Barta bounds for the even (0,3) level of charges 2 and 1 in a plane at R = 8

An electron in ℝ² has H = −½Δ − 2/r_A − 1/r_B in atomic units, with A and B fixed 8 apart. With ξ = (r_A+r_B)/8 and η = (r_B−r_A)/8, the even (0,3) state is f(ξ)g(η), where f has no node and g has 3 nodes. We enclose its energy E without any integral.

Bounds are rounded outwards (lower ones down, upper ones up). Gaps come from the printed bounds.

For E = −(1/32)p², 2r_Ar_B(H−E) acts on fg as the sum of
X = −(ξ²−1)∂² − ξ∂ + p²(ξ²−1) − 24ξ and Y = −(1−η²)∂² + η∂ + p²(1−η²) − 8η.
X's lowest eigenvalue α and Y's fourth β grow with p and cancel at this level, so α + β ≥ 0 at some p proves E ≥ −(1/32)p². Barta's inequality, applied between the nodes, keeps them within the ranges of Xf/f and Yg/g for trial functions with the right numbers of nodes. These ratios have poles unless Xf and Yg vanish at the nodes.

From below, take p = 5, t = (ξ−1)/(ξ+1) in [0,1), and f = (ξ+1)^(1.9) e^(−5ξ). Then Xf/f has the term (10×2.4 − 24)ξ = 0, and the rest is −19.95 − 2.66t, which runs from −19.950 at t = 0 to −22.610 at 1. So α ≥ −22.61.
Put g = (η+0.93)(η−0.63)(η−0.96)exp(∫v dη) with v = ℓ + (η+0.93)(η−0.63)(η−0.96)(−1.3), where ℓ ≈ 2.176 + 2.628η − 2.317η² has the least degree that makes Yg vanish at −0.93, 0.63 and 0.96. Then Yg/g = 25 − 8η − 25η² − (1−η²)(5.850 + 7.956η + 6.051η² − 14.737η³ − 7.657η⁴ + 3.793η⁵ + 1.69η⁶) + η(1.445 + 3.764η − 1.459η² − 1.3η³) − (−6.836 − 16.875η − 22.780η² + 10.469η³ + 7.8η⁴), the last bracket coming from differentiating the factor (η+0.93)(η−0.63)(η−0.96). That is
25.985 + 2.363η + 1.343η² + 10.765η³ + 4.608η⁴ − 18.530η⁵ − 9.347η⁶ + 3.793η⁷ + 1.69η⁸,
whose turning and end values are 25.887 at η = −1, 24.190 at −0.67, 29.299 at 0.69 and 22.670 at 1. So β ≥ 22.67, α + β ≥ 0.06, and E ≥ −(1/32)(5)² ≥ −0.782. Here and below, coefficients are shown rounded, but each step and value uses the exact ones.

From above, take p = 4.25, and f = (ξ+1)^(2.323) e^(−4.25ξ). Then Xf/f has the term (8.5×2.823 − 24)ξ ≤ −0.0045, and the rest is −20.907 − 4.235t, which runs from −20.907 at t = 0 to −25.142 at 1. Adding the ξ term's −0.0045, α ≤ −20.91.
Put g = (η+0.903)(η−0.55)(η−0.956)exp(∫v dη) with v = ℓ + (η+0.903)(η−0.55)(η−0.956)(−0.496), where ℓ ≈ 1.257 + 2.069η − 0.746η² has the least degree that makes Yg vanish at −0.903, 0.55 and 0.956. Then Yg/g = 18.063 − 8η − 18.063η² − (1−η²)(3.526 + 4.177η + 3.763η² − 3.232η³ − 2.263η⁴ + 0.443η⁵ + 0.246η⁶) + η(1.021 + 2.483η − 0.447η² − 0.496η³) − (−6.128 − 10.284η − 15.318η² + 3.279η³ + 2.976η⁴)
= 20.665 − 0.872η − 0.499η² + 3.683η³ + 2.555η⁴ − 3.675η⁵ − 2.509η⁶ + 0.443η⁷ + 0.246η⁸,
whose turning and end values are 20.878 at η = −1, 20.681 at −0.71, 20.810 at −0.29, 20.467 at 0.31, 20.861 at 0.77 and 20.036 at 1. So β ≤ 20.88, α + β ≤ −0.03, and E ≤ −(1/32)(4.25)² ≤ −0.564.

At p = 5, β's floor 22.67 becomes 3.16 with the node −0.93 at −0.98, 18.35 with the node −0.93 at −0.88, 22.86 with the node 0.63 at 0.58, 19.95 with the node 0.63 at 0.68, −9.10 with the node 0.96 at 0.91 and 21.44 without the coefficient −1.3. A floor can rise here because the certificate's numbers were rounded. Without (ξ+1)^(1.9), Xf/f would fall like −19ξ and give no bound.

Tuning p, the nodes and the polynomials in the two exponents, of the listed degrees in t and η, gives these bounds on E. It starts from a fit to the finite-difference results below. The slack is how far the floors lie under α and β at the true p.
degrees | lower | upper | gap/(−E) | slack under α, β | time
0, 3 | −0.724 | −0.557 | 29% | 4, 0.6 | 70 ms
0, 4 | −0.698 | −0.567 | 23% | 4, 0.1 | 80 ms
1, 5 | −0.5787 | −0.5743 | 0.76% | 0.002, 0.04 | 0.1 s
1, 6 | −0.5780 | −0.5752 | 0.49% | 0.002, 0.02 | 90 ms
2, 7 | −0.57736 | −0.57703 | 0.057% | 0.0003, 0.005 | 90 ms
3, 9 | −0.577189 | −0.577153 | 0.0062% | 2×10⁻⁶, 0.0005 | 0.1 s
4, 11 | −0.5771714 | −0.5771662 | 0.00090% | <10⁻⁶, 7×10⁻⁵ | 0.1 s

Finite differences, uncertified, give E ≈ −0.577169 and α = −β ≈ −20.99, with g vanishing at η ≈ −0.904, 0.557 and 0.957.